A one-dimensional cluster A₃B with contact forces

The real line holds three bosons A of mass 9 and one particle B of mass 2. H = Σpᵢ²/2mᵢ + Σgᵢⱼδ(xᵢ − xⱼ) over six pairs (ħ = 1), where g(AA) = −3 and g(AB) = −4. Is A₃B stable, and where is the bottom E of its spectrum?

Decimal bounds, including those on the margin of stability, are rounded outwards (lower ones down, upper ones up). Percentages come from the printed bounds.

A pair of reduced mass μ has the cusp exp(−κ|x|), with κ = −μg: κ(AA) = 3 × 9/2 = 27/2 and κ(AB) = 4 × 18/11 = 72/11. So A₂ is bound at −½ × 27/2 × 3 = −81/4 and AB is bound at −½ × 72/11 × 4 = −144/11.

Hall–Post: the internal kinetic energy is the sum of the pairs' relative ones with weights (mᵢ + mⱼ)/29, and each weight divides that pair's energy. That gives E ≥ −3 × (81/4)/(18/29) − 3 × (144/11)/(11/29) = −194967/968 ≥ −201.4122.

Barta: E is at least the least Hψ/ψ of any positive ψ. The product ψ of the six cusps cancels every δ, and decays in each gap at the rate a = Σκ of the pairs spanning it. With vᵢ = −∂ᵢ ln ψ/mᵢ, the two orderings up to reflection have
ordering | a | v | Hψ/ψ = −Σ½mv² | probability
AAAB | 369/11, 441/11, 216/11 | −41/11, −8/11, 25/11, 108/11 | −15129/242 − 288/121 − 5625/242 − 11664/121 = −22329/121 | 41/65
AABA | 369/11, 441/11, 369/11 | −41/11, −8/11, 36/11, 41/11 | −15129/242 − 288/121 − 1296/121 − 15129/242 = −16713/121 | 24/65
The least value, in AAAB, proves E ≥ −22329/121 ≥ −184.5372. The probabilities go as 1/Πa, and averaging gives E ≤ −837/5 = −167.4000.

The v need not be a gradient. Squaring ∂ᵢ + mᵢvᵢ proves E ≥ −max Σ½mv² whenever the separation speeds of two neighbours, before and after their exchange, add up to at least −2g: 6 for AA and 8 for AB. The optimum rounds to this, with v reversed and negated in mirror images.
ordering | v | Σ½mv²
AAAB | −3.67, −0.67, 2.33, 9.03 | 168.60105
AABA | −3.99, −0.99, 3.01, 4.31 | 168.70345
In AAAB, for instance, AA has 2 × 3 = 6 and AB has 6.7 + 1.3 = 8 with AABA. Hence E ≥ −168.70345.

For an upper bound, let the rate in a gap depend freely on the two groups that it separates: a = 34.6 for A–A₂B, 18.3 for B–A₃ and 40.7 for A₂–AB.
ordering | probability | v | Σ½mv² | contacts Σga
AAAB | 0.6541 | −173/45, −61/90, 112/45, 9.15 | 180.2 | −103.8 − 122.1 − 73.2 = −299.1
AABA | 0.3459 | −173/45, −61/90, 3.05, 173/45 | 144.4 | −103.8 − 162.8 − 138.4 = −405
The unrounded entries give E ≤ −167.9403, and sums of 3, 8 and 24 such functions, with identical particles told apart and then symmetrized, give −168.0266, −168.1107 and −168.1265 (1.1 s).

Against E ≤ −168.1265, relative gaps are 20% for Hall–Post, 9.8% for Barta and 0.30% for the unrounded v, whose bound is −168.6336 (7 ms). Uncertified, the optimum's multipliers (and the trial state) give probability 0.682 (0.662) to AAAB and 0.318 (0.338) to AABA, while ⟨δ⟩ is 20.19 (20.34) for AA and 12.96 (12.75) for AB.

The same bound on the fragments gives thresholds of −81 for B + A₃, at least −62.6290 for A + A₂B and −1467/44 for A₂ + AB. So A₃B is stable, by at least 87.1265 and at most 87.6336, against B + A₃.